A wire network of six cells at flux 3/10 per square

1 1 ·
2 3 4
5 6 6

Equal digits mark the unit squares of one cell, and thin wires follow the cells' outlines. With f = 3/10 flux quanta per square, bound the lowest eigenvalue λ of (−i d/ds − a)², where a is the vector potential along a wire and junctions are Kirchhoff. In a superconductor, λ sets the Little–Parks shift of Tc.

Bounds are rounded outwards (lower ones down, upper ones up). Percentages come from the printed bounds.

From the picture's lower left corner, the junctions are at A(0, 2), B(1, 2), C(2, 2), D(0, 1), E(1, 1), F(2, 1), G(3, 1), H(1, 0). A ring of length P whose flux is δ from an integer costs at least (2πδ/P)². Share out each wire's kinetic energy among rings:

cells enclosed | wires | P | flux | level | share | share×level ≥
1 | AB AC BC | 6 | 3/5 | 4π²/225 | 1/2 | 0.087
2 | AB AD BE DE | 4 | 3/10 | 9π²/400 | 1/3 | 0.074
3 | BC BE CF EF | 4 | 3/10 | 9π²/400 | 1/6 | 0.037
4 | CF CG FG | 4 | 3/10 | 9π²/400 | 1/3 | 0.074
5 | DE DH EH | 4 | 3/10 | 9π²/400 | 1/6 | 0.037
6 | EF EH FG GH | 6 | 3/5 | 4π²/225 | 1/2 | 0.087
2, 5 | AB AD BE DH EH | 6 | 3/5 | 4π²/225 | 1/6 | 0.029
1, 2, 3, 4 | AC AD CG DE EF FG | 10 | 3/2 | π²/100 | 1/6 | 0.016
1, 2, 3, 5 | AC AD CF DH EF EH | 10 | 3/2 | π²/100 | 1/6 | 0.016
3, 4, 5, 6 | BC BE CG DE DH GH | 10 | 3/2 | π²/100 | 1/3 | 0.032
1, 2, 3, 4, 5, 6 | AC AD CG DH GH | 12 | 12/5 | π²/225 | 1/6 | 0.007

No wire's shares may exceed 1 in all, and each wire collects share×level from every ring through it. The phase θ is for later.

wire | cells beside it | ℓ | θ = 2πf∫x dy | share used | cost per probability
AB | 1, 2 | 1 | 0 | 1 | 0.087 + 0.074 + 0.029 = 0.190
AC | 1 | 4 | −6π/5 | 1 | 0.087 + 0.016 + 0.016 + 0.007 = 0.126
AD | 2 | 1 | 0 | 1 | 0.074 + 0.029 + 0.016 + 0.016 + 0.007 = 0.142
BC | 1, 3 | 1 | 0 | 1 | 0.087 + 0.037 + 0.032 = 0.156
BE | 2, 3 | 1 | −3π/5 | 1 | 0.074 + 0.037 + 0.029 + 0.032 = 0.172
CF | 3, 4 | 1 | −6π/5 | 2/3 | 0.037 + 0.074 + 0.016 = 0.127
CG | 4 | 2 | −9π/5 | 1 | 0.074 + 0.016 + 0.032 + 0.007 = 0.129
DE | 2, 5 | 1 | 0 | 1 | 0.074 + 0.037 + 0.016 + 0.032 = 0.159
DH | 5 | 2 | 0 | 1 | 0.037 + 0.029 + 0.016 + 0.032 + 0.007 = 0.121
EF | 3, 6 | 1 | 0 | 1 | 0.037 + 0.087 + 0.016 + 0.016 = 0.156
EH | 5, 6 | 1 | −3π/5 | 1 | 0.037 + 0.087 + 0.029 + 0.016 = 0.169
FG | 4, 6 | 1 | 0 | 1 | 0.074 + 0.087 + 0.016 = 0.177
GH | 6 | 3 | −9π/5 | 1 | 0.087 + 0.032 + 0.007 = 0.126

The cheapest wire bounds the whole, so λ ≥ 0.121, set by DH. From above, London's trial state has constant modulus. If its phase winds (1, 0, 0, 0, 0, 1) times around the cells, its loop currents 2πj obey Kirchhoff's equations, with lengths as resistances and winding − flux as the source:

6j₁ − j₂ − j₃ = 1 − 3/5
−j₁ + 4j₂ − j₃ − j₅ = −3/10
−j₁ − j₂ + 4j₃ − j₄ − j₆ = −3/10
−j₃ + 4j₄ − j₆ = −3/10
−j₂ + 4j₅ − j₆ = −3/10
−j₃ − j₄ − j₅ + 6j₆ = 1 − 3/5

Thus j ≈ (0.02537, −0.12515, −0.12264, −0.10269, −0.10331, 0.01189), and Σj×(right side) ≈ 0.15104. Times 4π², over the total length 20, this gives λ ≤ 0.2982. The windings (0, 1, 0, 0, 0, 1) give the next-lowest value, 0.4264.

Solving on each wire gives an exact count. The levels below k² number Σ⌊kℓ/π⌋ plus the negative pivots of the Hermitian matrix with diagonal Σ cot kℓ and off-diagonals −Σexp(iθ)/sin kℓ.

Here every kℓ is below π, so only the pivots count.

k | pivots, A to H | count
0.4902 | 3.34, 4.27, 3.04, 2.54, 4.39, 2.97, 0.999, 0.0036 | 0
0.4903 | 3.34, 4.27, 3.04, 2.54, 4.39, 2.97, 0.997, −0.00045 | 1

The count gives 0.240296 ≤ λ ≤ 0.240395. The rings reach 50% of that upper bound, and London's exceeds it by 24%.

The three methods at this and other fields:

flux f | rings' bound, best shares | λ | London's bound | windings
1/12 | 0.0530 | 0.0760 to 0.0761 | 0.0782 | (0, 0, 0, 0, 0, 0)
1/6 | 0.117 | 0.211 to 0.212 | 0.249 | (0, 0, 0, 0, 0, 1)
1/4 | 0.123 | 0.219 to 0.220 | 0.252 | (1, 0, 0, 0, 0, 1)
3/10 | 0.127 | 0.240296 to 0.240395 | 0.299 | (1, 0, 0, 0, 0, 1)
1/3 | 0.0968 | 0.263 to 0.264 | 0.361 | (1, 0, 0, 0, 0, 1)
5/12 | 0.0685 | 0.243 to 0.244 | 0.391 | (1, 0, 1, 0, 0, 1)
1/2 | 0.123 | 0.220 to 0.221 | 0.367 | (1, 0, 1, 0, 1, 1)